Exact dimer ground states of the spin-(½, ½, 5/2) bond-alternating diamond chain

Each cell n ∈ ℤ has spins aₙ, bₙ and cₙ of lengths ½, ½ and 5/2 (ħ = 1), in that order. With Tₙ = aₙ + bₙ,

H = D + λV, D = Σₙ 0.5 Tₙ², V = Σₙ [cₙ·Tₙ₊₁ + 2 cₙ·Tₙ].

Singlets on these dimers have energy 0. Bracket the range −λ₋ ≤ λ ≤ λ₊ in which no state is lower.

Bounds are rounded outwards (lower ones down, upper ones up), but values after ≈ are rounded to the nearest. Percentages come from the printed bounds.

If C is a spin, or a sum of spins, outside a dimer of total spin T, and has length at most ℓ, then −r T²/2 ≤ C·T ≤ ℓ T²/2, with r = 1 for ℓ = ½ and ℓ + 1 otherwise, the triplet being the worst case. H ≥ 0 as long as each dimer's term in D pays for its terms in λV.

For λ > 0, the terms of V, grouped by dimer, obey (cₙ₋₁ + cₙ)·Tₙ + cₙ·Tₙ ≥ −(6 + 7/2) Tₙ²/2, so λ₊ ≥ 2/19. H is also the sum of the translates of

0.5 T₂² + λ[c₁·T₂ + 2 c₂·T₂],

which on c₁…c₂ first turns negative at |λ| = 0.1841 for total spin 1, 0.1515 for 2, 0.1273 for 3 and 0.1091 for 4 (and no sooner for any other), so λ₊ ≥ 0.109.

Any state with ⟨λV⟩ < 0 wins once |λ| > ⟨D⟩/|⟨V⟩|. Trial states that gained little or nothing are left out. As a product state that repeats every two cells, couple a₁ with b₁ to a singlet, so that ⟨a₁·b₁⟩ = −3/4; couple c₁ with a₂ to total spin 2, pointing up, so that ⟨c₁·a₂⟩ = −7/4, ⟨cᶻ₁⟩ = 7/3 and ⟨aᶻ₂⟩ = −1/3; likewise c₂ with b₂, pointing up. Per cell this has ⟨D⟩ = 31/72 and ⟨V⟩ = −91/24, so λ₊ ≤ 31/273 ≈ 0.1136. The best state of a finite run, with singlets and unpolarized lone spins elsewhere, gives λ₊ ≤ 0.1092 on c₁…c₂ (total spin 4). Sharing each term among its copies in a cluster, equally or optimally, gives these lower bounds on λ₊:

best cluster tried of each length | equal shares | optimized | short of 0.1092 by | time
c₁…c₂ | 0.1091 | 0.1091 | 0.092% | 0.03 s

So 0.1091 ≤ λ₊ ≤ 0.1092. The lower bound comes from the row c₁…c₂, and the upper from the finite run c₁…c₂, by separate certificates that are not printed.

For λ < 0, the terms of −V, grouped by dimer, obey −(cₙ₋₁ + cₙ)·Tₙ − cₙ·Tₙ ≥ −(5 + 5/2) Tₙ²/2, so λ₋ ≥ 2/15.

As a product state that repeats every cell, point a₁, b₁, c₁ up. Per cell this has ⟨D⟩ = 1 and ⟨V⟩ = 15/2, so λ₋ ≤ 2/15 ≈ 0.1333. So λ₋ = 2/15 exactly.